Saturation field of competing exchange on the pendant-spin octahedral lattice, J = (0.6, −1)

Spins 1/2 sit on the infinite octahedral lattice with one extra site hanging from every site. Its 3D cell has six sites (A1 to A3, B1 to B3), and A2(−1,0,0) is A2 shifted by (−1,0,0) cells. Each cell's 15 bonds form two symmetry classes:
class 1, J₁ = 0.6: A1–A2, A1–A2(−1,0,0), A1–A2(0,0,1), A1–A2(−1,0,1), A1–A3, A1–A3(−1,0,0), A1–A3(0,1,0), A1–A3(−1,1,0), A2–A3, A2–A3(0,1,0), A2–A3(0,0,−1), A2–A3(0,1,−1) (making a connected net)
class 2, J₂ = −1: A1–B1, A2–B2, A3–B3 (to the pendant sites, making dimers)
H = Σ J Sᵢ·Sⱼ − h Σ Sᶻᵢ counts each bond once, with ħ = 1. Bound h*, the least h at which the fully polarized state is a ground state.

Bounds are rounded outwards (lower ones down, upper ones up), and a tiny safety margin can shift even round values. Gaps come from the printed bounds.

Let p₁, p₂ average the singlet projector Π = 1/4 − S·S by class, and n average ν = 1/2 − Sᶻ. A cell's energy exceeds the polarized state's by −7.2 p₁ + 3p₂ + 6hn. Since 0 ≤ Πᵢⱼ ≤ νᵢ + νⱼ, and the antiferromagnetic couplings sum to 4.8 at A1 and 0 at B1, h* ≤ 4.8.

Give a magnon, or one flipped spin, the amplitudes u = 7, −7, 0, 1, −1, 0 on A1, A2, A3, B1, B2, B3 in every cell. A bond's Π is then (Δu)²/2, and by class Σ(Δu)² is 8 × 7² + 4 × 14² = 1176 and 2 × 6² = 72. So h* ≥ (0.6 × 1176 − 72)/(2 × 100) = 396/125 = 3.168.

A search for compact bound states of two, three or four magnons found none that beats one magnon.

Spread the coefficients of −7.2 p₁ + 3p₂ + 6hn over a cluster to make an operator W, perhaps with added terms whose weights cancel over equivalent places. If W ≥ 0, then summing its symmetry copies shows that no state lies below the polarized one, so h* ≤ h. Here is one of 8 clusters tried with tuned weights, the best trade-off of bound and simplicity in its size range:
I, a class-1 triangle with one of its 18 neighbours: A1, A2, A3, B2
The table has the best h at which a search by Newton's method certified each, to 0.001, with the number of free weights in brackets.
cluster | sites | equal weights | tuned weights | added pair terms | added three-site terms | gap relative to 3.168 | seconds
I | 4 | 3.601 | 3.169 (2) | 3.169 (4) | 3.169 (5) | 0.032% | 0.4

At h = 3.17, number the sites of I from 1 to 4 and share out these weights evenly:
Π, class 1, total −7.2: −4.8 over 1–2, 2–3; −2.4 over 1–3
Π, class 2, total 3: 3 over 2–4
ν, A sites, total 9.51: 7.204 over 1, 3; 2.306 over 2
ν, B sites, total 9.51: 9.51 over 4
With 1 to 4 flipped spins, W's lowest levels are 0.0017, 3.5, 11, 19. Interval Cholesky factorization proves W ≥ 0.0017 outside the polarized state, where it vanishes, so h* ≤ 3.17. The table's 3.169 comes from a separate certificate at that h, with the weights tuned to seven decimals.

The best upper bound is the table's entry for I with tuned weights, whose certificate isn't printed. So 3.168 ≤ h* ≤ 3.169. The two sides are only 0.001 apart.